Weighted clusters for the spin-1/2 Heisenberg model in a field on the triangle-decorated triakis triangular lattice, J = (1, 1, 1, 1, 1), h = 0.6

Spins 1/2 sit on the infinite triakis triangular lattice with an extra site joined to both ends of every bond. Its 2D cell has twelve sites (A, B1, B2, C1 to C3, D1 to D6), and A(1,0) is A shifted by (1,0) cells. Each cell's 27 bonds form five symmetry classes:
class 1, J₁ = 1: A–A(1,0), A–A(0,1), A–A(1,−1) (original bonds, making a connected net)
class 2, J₂ = 1: A–C1, A–C1(1,0), A–C2, A–C2(0,−1), A–C3, A–C3(1,−1) (making a connected net)
class 3, J₃ = 1: A–B1, A–B1(−1,0), A–B1(0,−1), A–B2, A–B2(1,0), A–B2(0,1) (original bonds, making a connected net)
class 4, J₄ = 1: A–D1, A–D2, A–D3(−1,0), A–D4, A–D5(1,0), A–D6 (making six-arm stars)
class 5, J₅ = 1: B1–D2, B1–D3, B1–D4(0,1), B2–D1, B2–D5, B2–D6(0,−1) (making three-arm stars)
H = Σ J Sᵢ·Sⱼ − h Σ Sᶻᵢ counts each bond once, with h = 0.6 and ħ = 1. Bound the ground-state energy per site, e.

Bounds are rounded outwards (lower ones down, upper ones up), and the levels in the term-by-term sum down. Gaps and percentages come from the printed numbers.

Let c₁, c₂, c₃, c₄, c₅ be the means of ⟨S·S⟩ over each class and m(A), m(B), m(C), m(D) those of ⟨Sᶻ⟩ over each letter's sites. Then e = 0.25 c₁ + 0.5 c₂ + 0.5 c₃ + 0.5 c₄ + 0.5 c₅ − 0.05 m(A) − 0.1 m(B) − 0.15 m(C) − 0.3 m(D). Let each bond take the field 0.025 |J| from an A site, 0.1 |J| from a B site, 0.3 |J| from a C site and 0.3 |J| from a D site. One bond splits by its total Sᶻ, with levels −0.75, 0.25, 0.225, 0.275 in class 1; −0.25 ± √(0.5² + 0.1375²), 0.0875, 0.4125 in classes 2 and 4; −0.25 ± √(0.5² + 0.0375²), 0.1875, 0.3125 in class 3; −0.25 ± √0.26, 0.05, 0.45 in class 5. Term by term, e ≥ −(1/4) × 0.75 − 0.7686 − (1/2) × 0.7515 − (1/2) × 0.76 > −1.7119.

Any state bounds e from above. These repeat a unit along the given cell vectors, perhaps with commuting or disjoint gates on top, so that interval arithmetic can evaluate them on the infinite lattice.
optimized unit | repeated by | e ≤
twelve unentangled spins | (1,0) (0,1) | −0.4472
twelve spins with 27 commuting gates exp(−iθSᶻSᶻ), one a bond, in local axes | (1,0) (0,1) | −0.5186
one 12-site cluster | (1,0) (0,1) | −0.5041
one 12-site cluster joined by three 4-site gates | (1,0) (0,1) | −0.5382

For Anderson's cluster bound, spread one cell's total couplings, 3 for c₁, 6 for c₂, 6 for c₃, 6 for c₄, 6 for c₅, −0.6 for m(A), −1.2 for m(B), −1.8 for m(C) and −3.6 for m(D), over the matching terms in a cluster, to make an operator W. Averaged over its symmetry copies, ⟨W⟩ = 12e in the ground state, so e ≥ λ/12 for its lowest eigenvalue λ. The weights can be tuned, and other terms added with weights that cancel over equivalent places, since neither changes that average. These are five of 38 clusters tried with tuned weights, each the best trade-off of bound and simplicity in its size range, except III, picked as a weaker contrast:
I, a triangle with five of its 41 neighbours: A, B1, A(0,1), A(1,0), B2(0,1), C2, D6, D1(0,1)
II, D1 with its two neighbours and seven further sites: D1, B2, A, D2, A(−1,0), A(0,−1), C1, C2(0,−1), D5, D6(0,−1)
III, B1 with its six neighbours and three further sites: B1, A, A(1,0), A(0,1), D2, D3, D4(0,1), C2, C1(1,0), C3(1,0)
IV, a class-1 bond with ten of its 41 neighbours: A, A(1,0), B1, B2(1,0), A(0,1), A(1,−1), D2, D5(1,0), D3, D1(1,0), C2, C3(1,−1)
V, a class-1 bond with twelve of its 41 neighbours: A, A(1,0), B1, B2(1,0), A(0,1), A(1,−1), D2, D3, D1(1,0), D5(1,0), C2, C3(1,0), C2(1,−1), C3(1,−1)

The table has certified lower bounds on e, with the number of free weights in brackets. The gap is from a row's best bound to the best trial state's energy, relative to that energy's magnitude, 0.5382.
cluster | sites | bonds by class | equal weights | tuned weights | added pair terms | added three-site terms | gap | seconds
I | 8 | 3+2+5+2+2 | −0.8198 | −0.6430 (5) | −0.6416 (13) | −0.6399 (27) | 19% | 0.9
II | 10 | 3+4+3+4+3 | −0.6480 | −0.6230 (9) | −0.6211 (29) | −0.6160 (110) | 14% | 3
III | 10 | 3+6+3+3+3 | −0.6382 | none free | none free | none free | 19% | 0.1
IV | 12 | 5+4+6+4+4 | −0.6961 | −0.6146 (10) | −0.6127 (36) | −0.6059 (177) | 13% | 21
V | 14 | 5+8+6+4+4 | −0.6576 | −0.6095 (4) | −0.6092 (12) | not run | 13% | 9
On IV, tuned weights close 52% of the gap from −0.6961, added pair terms 1.2% and added three-site terms 4.3%.

Number the sites of V from 1 to 14. Each row's terms share its weight evenly.
for | terms | equal weight | mean in a ground state of that W | tuned weight
c₁ | 1–2 | 0.6 | 0.086 | 0.38
c₁ | 1–5, 1–6, 2–5, 2–6 | 2.4 | −0.070 | 2.62
c₂ | 1–11, 1–14, 2–12, 2–13 | 3 | −0.291 | 3.77
c₂ | 5–11, 5–12, 6–13, 6–14 | 3 | −0.049 | 2.23
c₃ | 1–3, 1–4, 2–3, 2–4 | 4 | −0.001 | 5.71
c₃ | 3–5, 4–6 | 2 | −0.615 | 0.29
c₄ | 1–7, 1–10, 2–8, 2–9 | 6 | −0.394 | 6
c₅ | 3–7, 3–8, 4–9, 4–10 | 6 | −0.158 | 6
m(A) | 1, 2 | −0.3 | −0.327 | −0.48
m(A) | 5, 6 | −0.3 | 0.092 | −0.12
m(B) | 3, 4 | −1.2 | 0.028 | −1.2
m(C) | 11, 12, 13, 14 | −1.8 | 0.460 | −1.8
m(D) | 7, 8, 9, 10 | −3.6 | 0.393 | −3.6
Equal weights let c₃ be −0.615 on 3–5 but −0.001 on the equivalent 1–3. Tuning gives these two terms the weights 0.15 and 1.4, and both means become −0.051 in a mixture of the tuned W's lowest states. For total Sᶻ = 0, 1, 2, 3, 4, W's lowest levels are −6.5894, −7.3129, −7.3137, −7.2197, −7.0024, and no other sector goes below the least of them. With these rounded weights, interval Cholesky factorization proves W ≥ −7.3138, so e ≥ −0.6095.

That optimum still tells apart operators that the lattice makes equivalent. Added terms equalize the set below, the best of up to four tried, using one of the eight further free weights.
added terms | mean beforehand | weight
SˣSˣ + SʸSʸ on 1–3, 1–4, 2–3, 2–4 | −0.049 | 0.416
SˣSˣ + SʸSʸ on 3–5, 4–6 | −0.060 | −0.416
The 13 earlier weights are now 0.42, 2.58, 3.766, 2.234, 5.338, 0.662, 6, 6, −0.529, −0.071, −1.2, −1.8, −3.6. With this rounding, W ≥ −7.3110, so e ≥ −0.6093, a gain of 0.0002. The table's −0.6092 comes from a separate certificate, with all twelve free weights tuned to seven decimals.

The best lower bound is the table's entry for IV with added three-site terms, whose certificate isn't printed. So −0.6059 ≤ e ≤ −0.5382, which is 0.0910 to 0.1587 below the unentangled state's −0.4472.
uncertified mean | optimum of cluster IV | best trial state | difference × coefficient in e
c₁ | 0.0532 | 0.1256 | 0.0181
c₂ | −0.3368 | −0.2922 | 0.0223
c₃ | −0.0160 | 0.0214 | 0.0187
c₄ | −0.2515 | −0.1810 | 0.0353
c₅ | −0.3717 | −0.3876 | −0.0080
m(A) | −0.2557 | −0.3357 | 0.0040
m(B) | −0.1190 | −0.0835 | −0.0036
m(C) | 0.3674 | 0.4627 | −0.0143
m(D) | 0.3357 | 0.3525 | −0.0050
The last column adds up to 0.0675, which differs from cluster IV's gap of 0.0677 owing to rounding.

Retuning cluster IV, without added terms, at other values of h gives these bounds, beside some of its uncertified means:
h | e ≥ | m(A) | m(B) | m(C) | m(D)
0 | −0.5068 | −0.003 | −0.003 | 0.01 | 0.01
0.2 | −0.5396 | −0.19 | −0.13 | 0.30 | 0.26
0.4 | −0.5750 | −0.21 | −0.15 | 0.33 | 0.28
0.8 | −0.6663 | −0.28 | 0.04 | 0.41 | 0.39
1 | −0.7345 | −0.34 | 0.38 | 0.46 | 0.45
1.4 | −0.8888 | −0.37 | 0.43 | 0.47 | 0.47
Used as a trial state at another h, the original ground state has energy e + (−(1/12)m(A) − (1/6)m(B) − 0.25 m(C) − 0.5 m(D))(h − 0.6), which can't be below that row's bound. Since e ≤ −0.5382, h = 1.4 gives (1/12)m(A) + (1/6)m(B) + 0.25 m(C) + 0.5 m(D) ≤ (−0.8888 + 0.5382)/(−0.8) ≤ 0.439 and h = 0 gives (1/12)m(A) + (1/6)m(B) + 0.25 m(C) + 0.5 m(D) ≥ (−0.5068 + 0.5382)/0.6 ≥ 0.052.